Quantum bond vibrations in an acyclic C₁₃H₁₅⁺ skeleton

In a Su–Schrieffer–Heeger model without Coulomb terms, 12 π electrons in all, each of spin ½, move on 13 carbon atoms, bonded along 1–2–3–4–5–6–7–8–9–10–11–12, 7–13. The one-electron matrix h has −t on each of the 12 bonds, and each t is the coordinate of its own untruncated oscillator, with the potential (t − 1)²/κ and the quantum ω. In units of an unstrained bond's hopping, κ = 1 and ω = 0.2. Enclose the ground energy E, counted from the free oscillators' zero-point energy.

Bounds are rounded outwards (lower ones down, upper ones up), and both terms of a bond's energy are rounded so as to lower it. The tables' gaps come from the printed numbers.

At t = 1, det(x + h) = x(x¹² − 12x¹⁰ + 54x⁸ − 113x⁶ + 110x⁴ − 43x² + 4). The occupied Hückel levels are −2.046, −1.776, −1.580, −1.163, −0.825, −0.363, which before rounding give −15.505. A Lewis structure that doubles 1–2, 3–4, 5–6, 7–13, 9–10, 11–12, at t = 2, gives E ≤ −6·3 = −18.

At any geometry the electrons' energy is at least −tr|X| − μ, with X = h − μ, and tr|X| ≤ tr(A + XA⁻¹X)/2 for every matrix A > 0. That is quadratic in the t's, so H lies above a set of softened harmonic oscillators. For μ = 0 and a diagonal A, each atom adds −A/2. A bond gains −ct², with c the mean of 1/A on its two atoms, and its ground energy is −c/(1 − κc) + (ω/2)(√(1 − κc) − 1).
A = 2.4, as in McClelland's bound, gives E ≥ −13·1.2 − 12(0.7143 + 0.0237) = −24.456. Better, take A = 1.9 on the three atoms with one bond, 2.4 on the nine atoms with two bonds and 2.9 on the one atom with three bonds:
two bonds of type 1–2: c = 215/456, 1 − κc = 241/456, energy −0.8922 − 0.0274
one bond of type 1–3: c = 240/551, 1 − κc = 311/551, energy −0.7718 − 0.0249
seven bonds of type 2–2: c = 5/12, 1 − κc = 7/12, energy −0.7143 − 0.0237
two bonds of type 2–3: c = 265/696, 1 − κc = 431/696, energy −0.6149 − 0.0214
So E ≥ −(3·1.9 + 9·2.4 + 1·2.9)/2 − 2·0.9196 − 1·0.7967 − 7·0.738 − 2·0.6363 = −24.1745.

From above, relaxing the bonds to t = 1 + κp, with p the bond order, moves the levels to −3.24, −2.91, −2.59, −2.01, −1.51, −0.93, at an elastic cost of 5.507. From the unrounded levels, that determinant gives E ≤ −20.883, and mixing in states with one phonon and one electron–hole pair gives E ≤ −20.974 (30 ms). The unrounded levels' HOMO–LUMO gap goes from 0.363 to 0.929. The tables give upper minus lower bound relative to the upper bound's gain over Hückel, here 5.469. The choice A = |X|, with μ at the Fermi level, makes the inequality exact at one geometry. At the relaxed one its diagonal is 1.80, 2.29, 2.11, 2.15, 2.17, 2.09, 2.56, 1.93, 2.24, 1.95, 2.31, 1.70, 1.57. The first two rows are worked above, and the last bound is a separate certificate with a full matrix A.
A | E ≥ | gap
a number | −24.456 | 64%
by number of bonds | −24.1745 | 59%
|X| with every t ≈ 1.64 | no bound: the oscillators are unstable | undefined
|X| at the relaxed geometry | no bound: the oscillators are unstable | undefined
optimized (30 ms) | −21.428 | 8.3%

The optimized A leaves frequencies of 0.34, 0.39, 0.42, 0.45, 0.49, 0.57, 0.63, 0.72, 0.73, 0.76, 0.77, 0.79 times ω. Against the determinant it loses 0.545, 8.9% of that in the potential's minimum and 91.1% in zero-point energy, while the phonon admixture gains 0.091. Uncertified:
bonds | Hückel p | relaxed t | mean t in the lower bound
1–2 | 0.86 | 1.93 | 1.89
2–3 | 0.49 | 1.36 | 1.40
3–4 | 0.76 | 1.87 | 1.79
4–5 | 0.52 | 1.38 | 1.44
5–6 | 0.78 | 1.88 | 1.80
6–7 | 0.44 | 1.33 | 1.37
7–8 | 0.49 | 1.45 | 1.44
7–13 | 0.73 | 1.81 | 1.77
8–9 | 0.67 | 1.68 | 1.67
9–10 | 0.64 | 1.66 | 1.64
10–11 | 0.55 | 1.48 | 1.48
11–12 | 0.81 | 1.86 | 1.84

one change | range of relaxed t | E ≥, relaxed A | E ≥, optimized A | E ≤ | gap
ω = 0.03 | as above | unstable | −20.977 | −20.898 | 1.5%
ω = 0.3 | as above | unstable | −21.669 | −21.013 | 12%
ω = 0.5 | as above | unstable | −22.121 | −21.083 | 19%
ω = 1 | as above | unstable | −23.141 | −21.224 | 34%
κ = 0.1 | 1.04 to 1.09 | −16.114 | −16.112 | −16.045 | 12%
κ = 0.2 | 1.08 to 1.18 | −16.718 | −16.712 | −16.586 | 12%
κ = 0.3 | 1.12 to 1.27 | −17.320 | −17.306 | −17.129 | 11%
κ = 1.2 | 1.37 to 2.13 | unstable | −22.607 | −22.089 | 7.9%
κ = 1.5 | 1.43 to 2.43 | unstable | −24.383 | −23.773 | 7.4%